The one-dimensional soft-Coulomb model of H₄

Four electrons on a continuous line repel by w(r) = 1/√(r² + 1), in atomic units. Fixed nuclei of charges 1, 1, 1 and 1 at x = −3.75, −1.25, 1.25 and 3.75 attract each with v(x) = −1/√((x + 3.75)² + 1) − 1/√((x + 1.25)² + 1) − 1/√((x − 1.25)² + 1) − 1/√((x − 3.75)² + 1). E is the lowest singlet, and E′ the second singlet. Nuclear repulsion is not included.

Bounds, including those on v, orbital energies and Onsager's cost, are rounded outwards (lower ones down, upper ones up). Gaps and the percentage recovered come from the printed numbers.

Cutting the line at ±17 with Neumann conditions can only lower E, and v ≥ −0.242 outside. With one, two, three or four electrons out there, their repulsion dropped and the rest bounded as below, the energy is at least −3.968 − 0.242 = −4.210, −3.090 − 2 × 0.242 = −3.574, −1.768 − 3 × 0.242 = −2.494 or −4 × 0.242 = −0.968. So a lower bound for |x| < 17 holds on the whole line, up to −4.210.

At the nuclei, v(1.25) = −1/√26 − 1/√7.25 − 1 − 1/√7.25 = −1.939 and v(3.75) = −1/√57.25 − 1/√26 − 1/√7.25 − 1 = −1.700. Inside the cuts, orbitals 1 to 6 have energies of at least −1.768, −1.573, −1.349, −1.131, −0.824, −0.634. Dropping w gives E ≥ −2 × 1.768 − 2 × 1.573 = −6.682.

Onsager: w is positive definite, so the four electrons with countercharges 0.9, 0.9, 0.9 and 0.9 at −3.75, −1.25, 1.25 and 3.75 have energy ≥ 0, self-terms included. In place of their repulsion, v becomes −0.1/√((x + 3.75)² + 1) − 0.1/√((x + 1.25)² + 1) − 0.1/√((x − 1.25)² + 1) − 0.1/√((x − 3.75)² + 1), at a cost of ½(4 + 0.9² + 0.9² + 0.9² + 0.9²)w(0) + 2.43w(2.5) + 1.62w(5) + 0.81w(7.5) ≤ 4.948. The new levels inside the cuts give E ≥ −2 × 0.154 − 2 × 0.086 − 4.948 = −5.428, recovering 56% of w's effect (about 2.22).

A preliminary trial state gives E ≤ −4.46. Bazley's inequality w ≥ P[P(w + c)⁻¹P]⁻¹P − c holds for any projection P and shift c > 0. If P keeps the orbital products with energy under the cutoff −4.46 + 6c, all others stay at or above −4.46, and a finite matrix gives the bound. Projected singly, the pairs in the orbitals (1,1,2,2), even or odd under exchange, would trade means for harmonic means:
pair | number | ⟨w⟩ | 1/⟨1/(w + 0.05)⟩ − 0.05
(1,1) even | 1 | 0.579 | 0.471
(1,2) odd | 3 | 0.460 − 0.143 ≈ 0.317 | 0.276
(1,2) even | 1 | 0.460 + 0.143 ≈ 0.603 | 0.497
(2,2) even | 1 | 0.458 | 0.319
First order is about −6.682 + 0.579 + 3 × 0.317 + 0.603 + 0.458 ≈ −4.091. The cutoff −4.16 keeps 338 singlets and gives −4.473. The best trial state's main configurations in the first eight orbitals have these uncertified weights.
orbitals | energy | in that matrix's lowest state | in the best trial state
(1,1,2,2) | −2 × 1.768 − 2 × 1.573 = −6.682 | 0.4813 | 0.4747
(1,1,2,4) | −2 × 1.768 − 1.573 − 1.131 = −6.240 | 0.1879 | 0.1883
(1,2,2,3) | −1.768 − 2 × 1.573 − 1.349 = −6.263 | 0.1761 | 0.1747
(1,1,3,3) | −2 × 1.768 − 2 × 1.349 = −6.234 | 0.0487 | 0.0496
(1,2,3,4) | −1.768 − 1.573 − 1.349 − 1.131 = −5.821 | 0.0200 | 0.0201
(1,1,2,6) | −2 × 1.768 − 1.573 − 0.634 = −5.743 | 0.0185 | 0.0190
(1,2,2,5) | −1.768 − 2 × 1.573 − 0.824 = −5.738 | 0.0154 | 0.0157
all others | – | 0.0521 | 0.0579

Rayleigh–Ritz with walls at ±17 gives upper bounds, and gaps are relative to w's effect, 2.22.
c | cutoff | Neumann states | lower | upper | gap | time
0.05 | −4.16 | 338 | −4.4723 | −4.4647 | 0.34% | 0.15 s
0.2 | −3.26 | 1239 | −4.4687 | −4.4662 | 0.11% | 0.93 s
With fewer states, Neumann cuts at ±5 give −4.642 inside but only −5.439 outside, and walls there give −4.202. Neumann cuts at ±8 give −4.472 inside but only −4.536 outside, and walls there give −4.463. Altogether −4.4687 ≤ E ≤ −4.4662.

The same method encloses the other state.
state | bound without w (inside the cuts) | main orbitals and weight | lower | upper | minus E
second singlet | −6.458 | (1,2,2,3), 26% | −4.2657 | −4.2623 | [0.2005, 0.2064]

Moving the four nuclei gives:
spacings | nuclear repulsion | that plus E | E′ − E
1.5, 1.5, 1.5 | 3w(1.5) + 2w(3) + w(4.5) = 2.5135 | [−2.8361, −2.8295] | [0.2530, 0.3356]
2, 2, 2 | 3w(2) + 2w(4) + w(6) = 1.9911 | [−2.8713, −2.8664] | [0.2585, 0.2995]
2.5, 2.5, 2.5 | 3w(2.5) + 2w(5) + w(7.5) = 1.63857 | [−2.8302, −2.8276] | [0.2005, 0.2064]
3, 3, 3 | 3w(3) + 2w(6) + w(9) = 1.3879 | [−2.7761, −2.7729] | [0.1197, 0.1310]
4, 4, 4 | 3w(4) + 2w(8) + w(12) = 1.0587 | [−2.7019, −2.7002] | [0.0339, 0.0391]
So along this path the total has a local minimum between (1.5, 1.5, 1.5) and (2.5, 2.5, 2.5).